Classical Heisenberg spins on the triangular lattice, with J₁, J₂, J₃, J₅ and J₆

The infinite triangular lattice consists of the integer points (x, y), with metric R² = x² + xy + y². Each site has a classical unit vector S in three dimensions, and H = Σ J Sᵢ·Sⱼ, counting each pair once, with couplings labelled by symmetry class.

class | R² | example | pairs per site
1 | 1 | (0,0) to (1,0) | 3
2 | 3 | (0,0) to (1,1) | 3
3 | 4 | (0,0) to (2,0) | 3
5 | 9 | (0,0) to (3,0) | 3
6 | 12 | (0,0) to (2,2) | 3

Bound the ground-state energy per site, E₀, for (J₁, J₂, J₃, J₅, J₆) = (8, 2, −1, −1, 1), (10, 9, 7, 6, 8), (−10, 2, 3, 1, 1) and (20, 2, 1, −4, 1).

Decimal bounds are rounded outwards (lower ones down, upper ones up). The field that saturates the spins is rounded up, and gaps come from the printed bounds.

The Luttinger–Tisza method relaxes |S| = 1 on every site to ⟨|S|²⟩ = 1 on average. The energy is then a quadratic form in Fourier modes, so E₀ ≥ min λ(k), where λ is Λ = ½ Σ J e^(ik·r), summed over the separations r. Here k·r = ux + vy.
Λ = J₁(cos u + cos(u−v) + cos v) + J₂(cos(2u−v) + cos(u+v) + cos(u−2v)) + J₃(cos 2u + cos(2u−2v) + cos 2v) + J₅(cos 3u + cos(3u−3v) + cos 3v) + J₆(cos(4u−2v) + cos(2u+2v) + cos(2u−4v))

Symmetric points of the zone give:
k₁ = (0°, 0°): 3J₁ + 3J₂ + 3J₃ + 3J₅ + 3J₆
k₂ = (180°, 0°): 3J₃ + 3J₆ − J₁ − J₂ − J₅
k₃ = (−120°, 120°): (6J₂ + 6J₅ + 6J₆ − 3J₁ − 3J₃)/2

For (8, 2, −1, −1, 1), in terms of each class's mean C = ⟨Sᵢ·Sⱼ⟩, the energy per site is E = 24C₁ + 6C₂ − 3C₃ − 3C₅ + 3C₆ ≥ −39. A squared sum of the spins a, b, c, … of a cluster is never negative, and averaging it over the cluster's symmetry images constrains these means. Brackets give the classes of its pairs. Elaborate squares can do better than simple ones, but are listed only where they match the best bound from λ.
On the rhombus a (0,0), b (1,0), c (0,1), d (1,1) [ab, ac, bc, bd, cd in class 1; ad in 2], ⟨|a + b + c + d|²⟩ = 4 + 10C₁ + 2C₂, so L₁ = 2 + 5C₁ + C₂ ≥ 0.
On the 6-site cluster a (0,0), b (1,0), c (3,0), d (0,1), e (1,1), f (1,2) [ab, ad, bd, be, de, ef in 1; ae, ce, df in 2; bc, bf, cf in 3; af, cd in a further class 4, with R² = 7; ac in 5], ⟨|a + b − c + d + e + f|²⟩ = 6 + 12C₁ + 2C₂ − 2C₃ − 2C₅, so L₂ = 3 + 6C₁ + C₂ − C₃ − C₅ ≥ 0.
On a (2,−2), b (−2,0), c (0,0), d (1,0), e (0,2) [cd in 1; ad, de in 2; ac, bc, ce in 3; bd in 5; ab, ae, be in 6], ⟨|a + 2b − c − d + e|²⟩ = 8 + 2C₁ − 4C₂ − 8C₃ − 4C₅ + 10C₆, so L₃ = 4 + C₁ − 2C₂ − 4C₃ − 2C₅ + 5C₆ ≥ 0.
On a (1,−1), b (0,0), c (1,0), d (2,0), e (0,1) [ab, ac, bc, be, cd, ce in 1; ad, ae, de in 2; bd in 3], L₄ = ⟨|a + b + c + d + e|²⟩ = 5 + 12C₁ + 6C₂ + 2C₃ ≥ 0.
On the centred triangle a (2,−2), b (−2,0), c (0,0), d (0,2) [ac, bc, cd in 3; ab, ad, bd in 6], ⟨|a + b − c + d|²⟩ = 4 − 6C₃ + 6C₆, so L₅ = 2 − 3C₃ + 3C₆ ≥ 0. So E + 157/12 = (1/2)L₁ + 2L₂ + (1/2)L₃ + (3/4)L₄ + (1/6)L₅ ≥ 0.
In floating point, λ = 27, −9, −9/2 at the symmetric points. A numerical search suggests the line k = (q, 0). Along it, with t = cos q, λ = 8t⁴ − 8t³ − 4t² + 26t + 5, which is least at t = −0.8071. The least found is −10.9895, at k = (143.8°, 0°). A grid of N steps along each reciprocal period misses at most B(2π/N)²/8, where B sums bounds on Λ's second derivatives in those phases. With B = 156, the grids N = 8, 64, 8192 (refined only where needed, in interval arithmetic) have the least λ = −10.5563, −10.9613, −10.9895, and so prove E₀ ≥ −22.6, −11.15, −10.9896.
Coplanar spins at azimuth k·r on the site at r, with k = (143.8°, 0°), all at polar angle 90° (as whenever none is given), have C = (−0.204640, −0.437184, 0.534913, 0.545973, −0.070802) and E ≤ −10.9895. So −10.9896 ≤ E₀ ≤ −10.9895. Relative to the size of the upper bound, the gaps were 255% (bonds), 19% (squares) and 0.00091% (Luttinger–Tisza, all from the grid and rounding). The lower bound used only ⟨|S|²⟩ = 1, so it holds for every mode. The uniform mode has eigenvalue 27, so at magnetization M, E ≥ −10.9896 + 37.9896M², and a field h ≥ 75.98, which adds −hM, saturates the spins.

For (10, 9, 7, 6, 8), E = 30C₁ + 27C₂ + 21C₃ + 18C₅ + 24C₆ ≥ −120.
On the centred triangle a (0,0), b (3,0), c (1,1), d (0,3) [ac, bc, cd in 2; ab, ad, bd in 5], ⟨|a + b − c + d|²⟩ = 4 − 6C₂ + 6C₅, so L₆ = 2 − 3C₂ + 3C₅ ≥ 0.
On a (0,0), b (1,0), c (2,0), d (0,1), e (1,1), f (0,2) [ab, ad, bc, bd, be, ce, de, df, ef in 1; ae, bf, cd in 2; ac, af, cf in 3], ⟨|a + b + c + d + e + f|²⟩ = 6 + 18C₁ + 6C₂ + 6C₃, so L₇ = 1 + 3C₁ + C₂ + C₃ ≥ 0.
On the sites of L₅, ⟨|a + b + c + d|²⟩ = 4 + 6C₃ + 6C₆, so L₈ = 2 + 3C₃ + 3C₆ ≥ 0.
On the regular hexagon a (2,−1), b (0,0), c (3,0), d (−1,2), e (2,2), f (0,3) [ab, ac, bd, ce, df, ef in 2; ad, ae, bc, bf, cf, de in 5; af, be, cd in 6], ⟨|a + b + c + d + e + f|²⟩ = 6 + 12C₂ + 12C₅ + 6C₆, so L₉ = 1 + 2C₂ + 2C₅ + C₆ ≥ 0.
On (2,−2), (−2,0), (0,2) [all pairs in class 6], ⟨|a + b + c|²⟩ = 3 + 6C₆, so L₁₀ = 1 + 2C₆ ≥ 0. So E + 685/24 = (1/6)L₆ + 10L₇ + (11/3)L₈ + (35/4)L₉ + (17/8)L₁₀ ≥ 0.
Here λ = 120, 20, 87/2 at the symmetric points. The least found is −25.6869, at k = (170.7°, 66.9°). With B = 860, the grids N = 8, 64, 8192 have the least λ = −22, −25.5972, −25.6869, and so prove E₀ ≥ −88.4, −26.64, −25.6870.
Coplanar spins with k = (170.7°, 66.9°) have C = (−0.277684, 0.114106, −0.210193, −0.385966, −0.378159) and E ≤ −25.6869. So −25.6870 ≤ E₀ ≤ −25.6869. The gaps were 367% (bonds), 11% (squares) and 0.00039% (Luttinger–Tisza, all from the grid and rounding).

For (−10, 2, 3, 1, 1), E = −30C₁ + 6C₂ + 9C₃ + 3C₅ + 3C₆ ≥ −51.
On the straight row a (−1,0), b (0,0), c (1,0), d (2,0) [ab, bc, cd in 1; ac, bd in 3; ad in 5], ⟨|a − 2b + 2c − d|²⟩ = 10 − 16C₁ + 8C₃ − 2C₅, so L₁₁ = 5 − 8C₁ + 4C₃ − C₅ ≥ 0.
On the centred triangle a (1,−1), b (−1,0), c (0,0), d (0,1) [ac, bc, cd in 1; ab, ad, bd in 2], L₁₂ = ⟨|a + b − 2c + d|²⟩ = 7 − 12C₁ + 6C₂ ≥ 0.
On the centred hexagon a (2,−1), b (0,0), c (3,0), d (1,1), e (−1,2), f (2,2), g (0,3) [ab, ac, ad, bd, be, cd, cf, de, df, dg, eg, fg in 2; ae, af, bc, bg, cg, ef in 5; ag, bf, ce in 6], L₁₃ = ⟨|a + b + c − d + e + f + g|²⟩ = 7 + 12C₅ + 6C₆ ≥ 0. So E + 43/2 = (3/16)L₁₀ + (9/4)L₁₁ + L₁₂ + (7/16)L₁₃ ≥ 0.
Here λ = −9, 19, 45/2 at the symmetric points. A numerical search suggests the line k = (q, 0). Along it, with t = cos q, λ = 8t⁴ + 8t³ + 12t² − 22t − 15, which is least at t = 1/2. The least found is −43/2, at k = (60°, 0°).
Coplanar spins with k = (60°, 0°) have C = (2/3, 1/6, 0, −1/3, −1/2) and E = −43/2. So E₀ = −43/2. The gaps were 137% (bonds) and 0 (squares).

For (20, 2, 1, −4, 1), E = 60C₁ + 6C₂ + 3C₃ − 12C₅ + 3C₆ ≥ −84.
On the rectangle a (0,0), b (3,0), c (−1,2), d (2,2) [ac, bd in 2; ab, cd in 5; ad, bc in 6], ⟨|b + c − a − d|²⟩ = 4 − 4C₂ − 4C₅ + 4C₆, so L₁₄ = 1 − C₂ − C₅ + C₆ ≥ 0.
On a (0,0), b (2,0), c (3,0), d (0,1), e (0,3) [ad, bc in 1; bd in 2; ab, de in 3; be, cd in 4; ac, ae, ce in 5], ⟨|2a − b − c + d − e|²⟩ = 8 + 6C₁ − 2C₂ − 6C₃ − 6C₅, so L₁₅ = 4 + 3C₁ − C₂ − 3C₃ − 3C₅ ≥ 0.
On a (0,0), b (1,0), c (2,0), d (0,1), e (1,1) [ab, ad, bc, bd, be, ce, de in 1; ae, cd in 2; ac in 3], ⟨|a + 2b + c + d + e|²⟩ = 8 + 22C₁ + 4C₂ + 2C₃, so L₁₆ = 4 + 11C₁ + 2C₂ + C₃ ≥ 0. So E + 69/2 = (54/7)L₇ + (129/28)L₁₄ + (69/28)L₁₅ + (75/28)L₁₆ + (45/28)(1 − C₆) ≥ 0.
Here λ = 60, −12, −69/2 at the symmetric points. The least found is −69/2, at k₃.
Coplanar spins with k = (120°, −120°) have C = (−1/2, 1, −1/2, 1, 1) and E = −69/2. So E₀ = −69/2. The gaps were 143% (bonds) and 0 (squares).